An interlayer exciton

The carriers' planes are d = 0.5 apart, so v = 1/√(r² + 0.25). In excitonic units the relative motion in the continuum plane has H = −½∇² + V, with V = −v. Enclose E, the lowest level with angular momentum m = 2.

Bounds are rounded outwards (lower ones down, upper ones up), and coefficients so as to lower each tangent and raise the parabola. Gaps and percentages come from the printed numbers.

On radial functions, with measure r dr, H = −½(d²/dr² + (1/r)d/dr) + 2/r² + V. Near 0, v ≈ 2 − 4r², and far out v ≈ 1/r − 0.125/r³. Since V ≥ −1/r, the Coulomb level with no nodes, n = 5/2, gives E ≥ −1²/(2·2.5²) = −2/25. V is convex in 1/r, so it lies above its tangent at r = 6.4, −0.001 − 0.991/r. Hence E ≥ −0.001 − 0.991²/(2·2.5²) ≥ −0.0796. V is concave in r², so it lies below the parabola −0.1662 + 0.0006828r² that touches at r = 9. Its frequency is ω = √0.0013656, so E ≤ −0.1662 + 3ω ≤ −0.0553.

The positive function ψ = r² (r + 0.28)^(0.02464) exp(−0.398r) has
  Hψ/ψ = V − 0.079202 + 0.775/r + 0.22980672/(r + 0.28) + 0.0120164352/(r + 0.28)².
Interval arithmetic shows that this exceeds −0.0795 everywhere, so by Barta's theorem E does too.
Some values, each from the unrounded v:
r | r·v | V | tangent | parabola | Hψ/ψ
0.2 | 0.371 | −1.86 | −4.96 | −0.166 | 2.47
0.8 | 0.848 | −1.06 | −1.24 | −0.166 | 0.0526
2 | 0.970 | −0.485 | −0.497 | −0.163 | −0.0737
4 | 0.992 | −0.248 | −0.249 | −0.155 | −0.0792
6 | 0.997 | −0.166 | −0.166 | −0.142 | −0.0792
8 | 0.998 | −0.125 | −0.125 | −0.123 | −0.0792
10 | 0.999 | −0.0999 | −0.100 | −0.0979 | −0.0791
20 | 1.00 | −0.0500 | −0.0506 | 0.107 | −0.0791
40 | 1.00 | −0.0250 | −0.0258 | 0.926 | −0.0791

Temple's E ≥ ⟨H⟩ − variance/(ρ − ⟨H⟩) needs a floor ρ under all but one level of m = 2. The tangent at r = 12, with n = 7/2, gives −0.00015 − 0.9975²/(2·3.5²) ≥ −0.04077. That is used as ρ. The trial φ = r² (1 + 0.53r)exp(−0.53r) has Hφ = r² (0.8427 − 0.0744385r)exp(−0.53r) + Vφ, so ⟨H⟩ ≈ 0.08427 − 0.16258 = −0.07831, the first term being kinetic, with variance 1.54e-4. Subtracting 1.54e-4/0.0375 gives E ≥ −0.0825.

Lehmann's and Ritz's bounds from r² (1 + αr)exp(−αr), with a geometric sequence of α chosen afresh in each row. The moments (uncertified) are Ritz's, and the variance is that of the mixture with the highest Temple bound. Gaps are relative to the binding at the best upper bound.
functions | first α | ratio | ⟨r⟩ | ⟨v⟩ | variance | lower | upper | gap/binding | seconds, given the α
1 | 0.53 | – | 7.12 | 0.163 | 1.5e-4 | −0.0825 | −0.0783 | 0.053 | 0.006
2 | 0.46 | 2 | 7.69 | 0.155 | 8.6e-6 | −0.07920 | −0.07898 | 0.0028 | 0.01
3 | 0.46 | 1.5 | 7.59 | 0.156 | 4.5e-6 | −0.07912 | −0.07900 | 0.0015 | 0.01
5 | 0.3 | 1.5 | 7.62 | 0.156 | 4.6e-7 | −0.0790136 | −0.0790102 | 4.3e-5 | 0.01
8 | 0.3 | 1.5 | 7.62 | 0.156 | 2.0e-8 | −0.079010412 | −0.079010334 | 9.9e-7 | 0.02

So −0.079010412 ≤ E ≤ −0.079010334. Half of the variance comes from r < 1.9 with one function, and from r < 17 with 8. Relative to the binding energy, the earlier lower bounds fall short of the best upper one by 1.3% (Coulomb), 0.75% (tangent) and 0.62% (Barta).

Some low levels:
m, level | tangent | parabola | lower | upper
0, 1 | −0.935 | −0.421 | −0.655479 | −0.655476
1, 1 | −0.2127 | −0.123 | −0.200438 | −0.200437
0, 2 | −0.2127 | −0.0553 | −0.145876 | −0.145875
2, 1 | −0.0796 | −0.0553 | −0.079011 | −0.079010
1, 2 | −0.0796 | −0.0311 | −0.075356 | −0.075355
0, 3 | −0.0796 | −0.01998 | −0.061692 | −0.061691
So 2p lies at least 0.0545 below 2s, with which 1/r makes it degenerate. The first two s levels' upper bounds give binding energies in the ratio 4.5, against 9 for 1/r.